Weighted clusters for the SU(4) Heisenberg model on the pendant-spin CdSO₄ net, J = (1, 1, 1)

SU(4) spins, each with four colours, sit on the infinite CdSO₄ net with one extra site hanging from every site. Its 3D cell has four sites (A1, A2, B1, B2), and A1(1,0,0) is A1 shifted by (1,0,0) cells. Each cell's six bonds form three symmetry classes:
class 1, J₁ = 1: A1–A1(1,0,0), A2–A2(0,1,0) (making chains)
class 2, J₂ = 1: A1–A2, A1–A2(0,0,1) (making chains)
class 3, J₃ = 1: A1–B2, A2–B1 (to the pendant sites, making dimers)
H = Σ J Pᵢⱼ counts each bond once. Pᵢⱼ swaps two sites' colours. Bound the ground-state energy per site, e.

Bounds are rounded outwards (lower ones down, upper ones up). Unless stated otherwise, gaps and percentages come from the printed numbers.

Let p₁, p₂, p₃ be the means of ⟨P⟩ over each class. Then e = 0.5 p₁ + 0.5 p₂ + 0.5 p₃. The contents of Young diagrams with at most four rows show p₃ ≥ −1 on a bond and 2p₁ + 2p₂ + p₃ ≥ −3 on a five-arm star (A1, A2, B2, A1(1,0,0), A1(−1,0,0), A2(0,0,1)). Multiplying by 0.25 and 0.25 and summing gives e ≥ −1.0000.

Any state bounds e from above. These repeat a unit along the given cell vectors, perhaps with commuting or disjoint gates on top, so that interval arithmetic can evaluate them on the infinite lattice.
optimized unit | repeated by | e ≤
eight unentangled spins | (1,1,0) (1,0,−1) (1,−1,0) | 10⁻⁶
one 8-site cluster | (1,1,0) (1,−1,0) (0,0,1) | −0.5960
one 8-site cluster joined by two 2-site gates | (1,1,0) (1,−1,0) (0,0,1) | −0.6295

For Anderson's cluster bound, spread one cell's total couplings, 2 for p₁, 2 for p₂ and 2 for p₃, over the matching terms in a cluster, to make an operator W. Averaged over its symmetry copies, ⟨W⟩ = 4e in the ground state, so e ≥ λ/4 for its lowest eigenvalue λ. The weights can be tuned, and other terms added with weights that cancel over equivalent places, since neither changes that average. These are four of 20 clusters tried with tuned weights, each the best trade-off of bound and simplicity in its size range, except II, picked as a weaker contrast:
I, A1 with its five neighbours and one further site: A1, A1(−1,0,0), A1(1,0,0), A2, A2(0,0,1), B2, B2(−1,0,0)
II, a class-2 bond with five of its eight neighbours: A1, A2, A1(−1,0,0), A1(1,0,0), A2(0,1,0), A2(0,−1,0), B1
III, a class-3 bond with its four neighbours and three further sites: A1, B2, A1(−1,0,0), A1(1,0,0), A2, A2(0,0,1), B2(−1,0,0), B1, B1(0,0,1)
IV, A1 with its five neighbours and four further sites: A1, B2, A1(1,0,0), A1(−1,0,0), A2, A2(0,0,1), B1, B1(0,0,1), B2(1,0,0), B2(−1,0,0)

The table has certified lower bounds on e, with the number of free weights in brackets. The gap is from a row's best bound to the best trial state's energy, relative to 1.0045, that state's depth below the infinite-temperature energy 0.375.
cluster | sites | bonds by class | equal weights | tuned weights | added pair terms | added three-site terms | gap | seconds
I | 7 | 2+2+2 | −0.9881 | −0.9851 (2) | −0.9784 (5) | −0.9782 (11) | 35% | 0.7
II | 7 | 4+1+1 | −1.1535 | −1.1534 (1) | −1.1534 (3) | −1.1534 (8) | 52% | 0.5
III | 9 | 2+2+4 | −0.9754 | −0.9160 (3) | −0.8719 (8) | not run | 24% | 1
IV | 10 | 2+2+5 | −0.9388 | −0.9018 (2) | −0.8625 (4) | not run | 23% | 5
On IV, tuned weights close 12% of the gap from −0.9388 and added pair terms 13%.

Number the sites of IV from 1 to 10. Each row's terms share its weight evenly.
for | terms | equal weight | mean in a ground state of that W | tuned weight
p₁ | 1–3, 1–4 | 2 | −0.618 | 2
p₂ | 1–5, 1–6 | 2 | −0.618 | 2
p₃ | 1–2 | 0.4 | −0.092 | 0.69
p₃ | 3–9, 4–10 | 0.8 | −0.778 | 0.66
p₃ | 5–7, 6–8 | 0.8 | −0.778 | 0.65
Equal weights let p₃ be −0.778 on 5–7 but −0.092 on the equivalent 1–2. Tuning gives these two terms the weights 0.33 and 0.69, and both means become −0.798 in a mixture of the tuned W's lowest states. For the Young diagrams [4,4,1,1], [4,3,2,1], [5,2,2,1], [5,3,1,1], [3,3,3,1], W's lowest levels are −3.6073, −3.6069, −3.5984, −3.5810, −3.5781, and no other sector goes below the least of them. With these rounded weights, interval Cholesky factorization proves W ≥ −3.6073, so e ≥ −0.9019. The table's −0.9018 comes from a separate certificate, with the weights tuned to seven decimals.

That optimum still tells apart operators that the lattice makes equivalent. Added terms equalize the sets (a) and (b) in turn.
set | added terms | mean just before its turn | weight
(a) | P on 1–9, 1–10 | 0.154 | 0.269
(a) | P on 2–3, 2–4 | −0.318 | −0.269
(b) | P on 1–7, 1–8 | 0.167 | 0.269
(b) | P on 2–5, 2–6 | −0.640 | −0.269
The five earlier weights are now 2, 2, 1.511, 0.245, 0.244. With this rounding, W ≥ −3.4499, so e ≥ −0.8625, a gain of 0.0394. With unrounded weights, the two steps bring 17% and 83% of the gain.

So −0.8625 ≤ e ≤ −0.6295, which is 0.6295 to 0.8625 below the unentangled state's 0.
uncertified mean | optimum of cluster IV | best trial state | difference × coefficient in e
p₁ | −0.5730 | −0.1580 | 0.2075
p₂ | −0.5731 | −0.1479 | 0.2126
p₃ | −0.5787 | −0.9533 | −0.1873
The last column adds up to 0.2328, which differs from cluster IV's gap of 0.2330 owing to rounding.

Retuning cluster I, without added terms, at other values of J₂ gives these bounds, beside its uncertified means:
J₂ | e ≥ | p₁ | p₂ | p₃
0.25 | −0.8408 | −0.79 | 0.04 | −0.90
0.5 | −0.8452 | −0.71 | −0.14 | −0.91
0.75 | −0.8903 | −0.34 | −0.66 | −0.94
1.25 | −1.0921 | −0.12 | −0.88 | −0.96
1.5 | −1.2048 | −0.07 | −0.92 | −0.96
2 | −1.4403 | −0.01 | −0.96 | −0.95
Used as a trial state at another J₂, the original ground state has energy e + (0.5 p₂)(J₂ − 1), which can't be below that row's bound. Since e ≤ −0.6295, J₂ = 0.25 gives p₂ ≤ (−0.8408 + 0.6295)/(−0.375) ≤ 0.564.